A particle in a polyiamond of 18 triangles

·· ▲A ▼B ·· ·· ··
▲C ▼D ▲E ▼F ·· ··
▼G ▲H ▼I ▲J ▼K ▲L
▲M ▼N ▲O ▼P ▲Q ▼R

These equilateral triangles of side 1 are joined along their common edges. Bound the lowest eigenvalue λ₁ of the continuum −∇² with hard walls. How much must be known about the higher levels?

Bounds are rounded outwards (lower ones down, upper ones up), and the tabulated levels μ are rounded down and Ritz values up. Gaps come from the printed bounds.

The area is 9√3/2, so Faber–Krahn gives λ₁ ≥ 2.331. Along the three lattice directions, chord lengths ℓ are at most (4, 3, 3) in I; (3, 3, 3) in G, H and N; (4, 3, 2) in D, E, J, P and Q. Each chord costs at least π²/ℓ², |∇ψ|² is 2/3 of the three squared derivatives' sum, and no triangle, listed or not, has a smaller Σ1/ℓ² than the first, so λ₁ ≥ (2π²/3)(1/16 + 1/9 + 1/9) ≥ 1.873.

Crouzeix–Raviart functions are linear on each triangle and match only at edge midpoints. Their lowest level μ obeys μu = 16u − 4s, where s sums u over the other edges of an edge's two triangles. By Collatz–Wielandt, the largest s/u for any positive u on the 20 inner edges bounds μ from below:

edge | u | s | s/u ≤
AB | 10 | 33 | 3.300
AD | 33 | 10 + 37 + 61 = 108 | 3.273
CD | 37 | 33 + 29 + 61 = 123 | 3.325
CG | 29 | 37 + 58 = 95 | 3.276
DE | 61 | 33 + 37 + 45 + 88 = 203 | 3.328
EF | 45 | 61 + 88 = 149 | 3.312
EI | 88 | 61 + 45 + 93 + 93 = 292 | 3.319
GH | 58 | 29 + 93 + 70 = 192 | 3.311
HI | 93 | 88 + 58 + 70 + 93 = 309 | 3.323
HN | 70 | 58 + 93 + 35 + 46 = 232 | 3.315
IJ | 93 | 88 + 93 + 56 + 72 = 309 | 3.323
JK | 56 | 93 + 72 + 21 = 186 | 3.322
JP | 72 | 93 + 56 + 48 + 41 = 238 | 3.306
KL | 21 | 56 + 12 = 68 | 3.239
LR | 12 | 21 + 16 = 37 | 3.084
MN | 35 | 70 + 46 = 116 | 3.315
NO | 46 | 70 + 35 + 48 = 153 | 3.327
OP | 48 | 72 + 46 + 41 = 159 | 3.313
PQ | 41 | 72 + 48 + 16 = 136 | 3.318
QR | 16 | 12 + 41 = 53 | 3.313

So μ ≥ 16 − 4×203/61 = 164/61, from DE. Liu's bound 1/λ₁ ≤ 1/μ + (0.1893h)² allows for what such functions miss on triangles of side h. With h = 1 it gives λ₁ ≥ 2.452. From above, take a continuous piecewise linear ψ with these values on the lattice with h = 1/2, where dots lie on the wall:

         ·   ·   ·
       ·   1   ·
     ·   4   ·   ·   ·
   ·   7   9   5   ·
 ·   7  14  13   ·   ·   ·
   ·  11  18  16  10   5   ·
     ·  13  18  16  11   5   ·
   ·   5  10  11   9   5   ·
 ·   ·   ·   ·   ·   ·   ·

With Σψ² = 2659 and Σψψ′ = 6256 over neighbouring pairs, λ₁ ≤ 32(7977 − 6256)/(7977 + 6256) ≤ 3.870. On finer meshes, the same two methods give:

h | edges | μ | lower | upper | gap/upper | time
1/2 | 94 | 3.1527 | 3.066 | 3.862 | 21% | 7 ms
1/4 | 404 | 3.318 | 3.293 | 3.571 | 7.8% | 10 ms
1/8 | 1672 | 3.383 | 3.376 | 3.480 | 3.0% | 30 ms
1/16 | 6800 | 3.409 | 3.407 | 3.448 | 1.2% | 0.3 s (also bounding λ₂ to λ₅)

The finest mesh also proves λ₂ ≥ ρ = 6.04. For a normalized trial state u of energy Λ < ρ and a field σ with div σ = −Λu, let η² = ∫|σ − ∇u|². Lehmann–Goerisch gives 1/λ₁ ≤ 1/Λ + ρη²/(Λ²(ρ − Λ)).

degree | triangles | η² | lower | upper Λ | gap/upper | time
2 | 72 | 0.070 | 3.31 | 3.477 | 4.8% | 10 ms
4 | 72 | 0.018 | 3.397 | 3.439 | 1.2% | 20 ms
2 | 148, graded | 0.011 | 3.411 | 3.437 | 0.76% | 20 ms
4 | 224, graded | 8.5×10⁻⁵ | 3.42703 | 3.427234 | 0.0060% | 30 ms

Keep degree 4 without grading, whose lowest Ritz values are 3.439, 6.075, 8.533 and 12.24. With n states, ρ must bound level n + 1 and exceed the n-th of these.

n | source of ρ | ρ | λ₁ ≥ | gap/3.439
1 | two equal discs (Krahn–Szegő) | 4.66 | 3.371 | 2.0%
1 | h = 1/2 | 5.51 | 3.391 | 1.4%
1 | h = 1/4 | 5.89 | 3.395 | 1.3%
1 | h = 1/16 | 6.04 | 3.397 | 1.2%
2 | h = 1/16 | 8.48 | 3.408 | 0.90%
4 | h = 1/16 | 12.8 | 3.413 | 0.76%